The monomer–dimer gas on a two-dimensional net with coordination 4 and 6

The infinite net has sites A, B and C in each cell (r₁,r₂). The bonds are A–A(1,0), A–B, A–B(1,0), A–C, A–C(0,−1), B–B(1,0), B–C, B–C(−1,0) and their translates, where a bare letter means cell 0. Dimers cover bonds, no two sharing a site, with activity z = 1/2. Bound the pressure p = lim (ln Z)/N per site.

Bounds are rounded outwards (lower ones down, upper ones up). Gaps and percentages come from the printed numbers.

By Heilmann–Lieb the matching polynomial's roots are real, with squares x ≤ 4(6 − 1) = 20. So p is the mean of g(x) = ½ ln(1 + (1/2)x), whose derivatives alternate in sign. By Godsil, ⟨xᵏ⟩ counts closed walks of length 2k on the tree of self-avoiding paths.

From A, the paths of 1, 2, … steps number 6, 26, 104, 398, 1510, and the closed walks of 2, 4, … steps 6, 6² + 4×5 + 2×3 = 62, 6³ + 2×6×26 + 4×5² + 2×3² + 104 = 750, then 9764 and 132568.
From B, the paths of 1, 2, … steps number 6, 26, 100, 384, 1486, and the closed walks of 2, 4, … steps 6, 6² + 4×5 + 2×3 = 62, 6³ + 2×6×26 + 4×5² + 2×3² + 100 = 746, then 9642 and 129948.
From C, the paths of 1, 2, … steps number 4, 20, 86, 332, 1258, and the closed walks of 2, 4, … steps 4, 4² + 4×5 = 36, 4³ + 2×4×20 + 4×5² + 86 = 410, then 5178 and 69130.
With five rings of 3 bonds per cell, the mean first departs from that on the tree of all non-reversing paths at k = 3: 1936/3 − 6×5/3 = 1906/3.

For k = 0, 1, …, the moments mₖ = ⟨xᵏ⟩ begin 1, 16/3, 160/3, 1906/3, 24584/3, 331646/3, 4604986/3, 65246876/3. The means of (20 − x)xᵏ begin 44/3, 160/3, 1294/3, 4512, 160034/3, 675978.

A Gauss, Radau or Lobatto rule replaces the spectrum by a few weighted nodes with the same moments up to order K, fixing none, one or both ends of x's range as nodes. The others are the roots of a polynomial that is orthogonal under the weight which vanishes at those ends. The rule integrates a Hermite interpolant of g, whose remainder has one sign, so rules with a node at 0 give lower bounds and the others upper bounds.
K = 1: Lobatto gives (11/15) g(0) + (4/15) g(20), so p ≥ 0.319.
   Gauss gives g(16/3), so p ≤ 0.650.
K = 2: Radau gives (7/15) g(0) + (8/15) g(10), so p ≥ 0.477.
   Radau gives (121/135) g(40/11) + (14/135) g(20) ≈ 0.4643 + 0.1243, so p ≤ 0.589.
K = 3: Lobatto gives 0.4036 g(0) + 0.5536 g(647/80) + (204/4765) g(20) ≈ 0 + 0.448 + 0.051, so p ≥ 0.499.
   Gauss, from the roots of 112x² − 1579x + 2448, gives 0.6626 g(1.773) + 0.3374 g(12.32) ≈ 0.2103 + 0.3321, so p ≤ 0.543.
K = 4: Radau, from the roots of 1224x² − 22096x + 75151, gives 0.3005 g(0) + 0.4591 g(4.546) + 0.2404 g(13.51) ≈ 0 + 0.272 + 0.246, so p ≥ 0.518.
   Radau, from the roots of 7834x² − 97136x + 122831, gives 0.6071 g(1.429) + 0.3757 g(10.97) + 0.01719 g(20) ≈ 0.164 + 0.351 + 0.021, so p ≤ 0.536.
K = 5: Lobatto, from the roots of 122831x² − 2022464x + 5965175, gives 0.2733 g(0) + 0.4431 g(3.849) + 0.27677 g(12.616) + 0.006786 g(20) ≈ 0 + 0.2378 + 0.2752 + 0.0081, so p ≥ 0.5211.
   Gauss, from the roots of 67757x³ − 1496052x² + 8007301x − 5964446, gives 0.4876 g(0.8855) + 0.3297 g(7.007) + 0.1827 g(14.19) ≈ 0.0894 + 0.2481 + 0.1910, so p ≤ 0.5285.

Gaps are relative to the last row's midpoint, p ≈ 0.525, and K = 9 is skipped.
K | p ≥ | p ≤ | gap/p
6 | 0.5241 | 0.5273 | 0.61%
7 | 0.5246 | 0.5261 | 0.29%
8 | 0.52518 | 0.52581 | 0.12%
10 | 0.52539 | 0.52552 | 0.025%
11 | 0.525411 | 0.525470 | 0.011%
These rules and 11 exact moments took 0.8 s. The Mayer series begins 4/3 − 10/3 + 953/72 − 3073/48 ≈ −52.78, with growing terms. Over a range of z, K = 8 gives:
z | p ≥ | p ≤
1/8 | 0.222397 | 0.222400
1/4 | 0.353362 | 0.353416
1/2 | 0.52518 | 0.52581
1 | 0.7340 | 0.7378
2 | 0.972 | 0.987
5 | 1.317 | 1.363

The covered share of the sites is ρ = ⟨zx/(1 + zx)⟩. Its derivatives in x alternate too, and the rules without the top node are Padé approximants. These are the first few.
ρ ≤ 16z/(3 + 16z) ≤ 0.7273
ρ ≥ 16z/(3 + 30z) ≥ 0.4444
ρ ≤ (1792z + 7344z²)/(336 + 4737z + 7344z²) ≤ 0.6017
ρ ≥ (19584z + 157696z²)/(3672 + 66288z + 225453z²) ≥ 0.5281
ρ ≤ (1084112z + 13095712z² + 17893338z³)/(203271 + 4488156z + 24021903z² + 17893338z³) ≤ 0.5663
K = 11 gives 0.55349 ≤ ρ ≤ 0.55396. The Bethe approximation, which ignores rings, gives p ≈ 0.5274, and that lies 0.37% of p above the upper bound.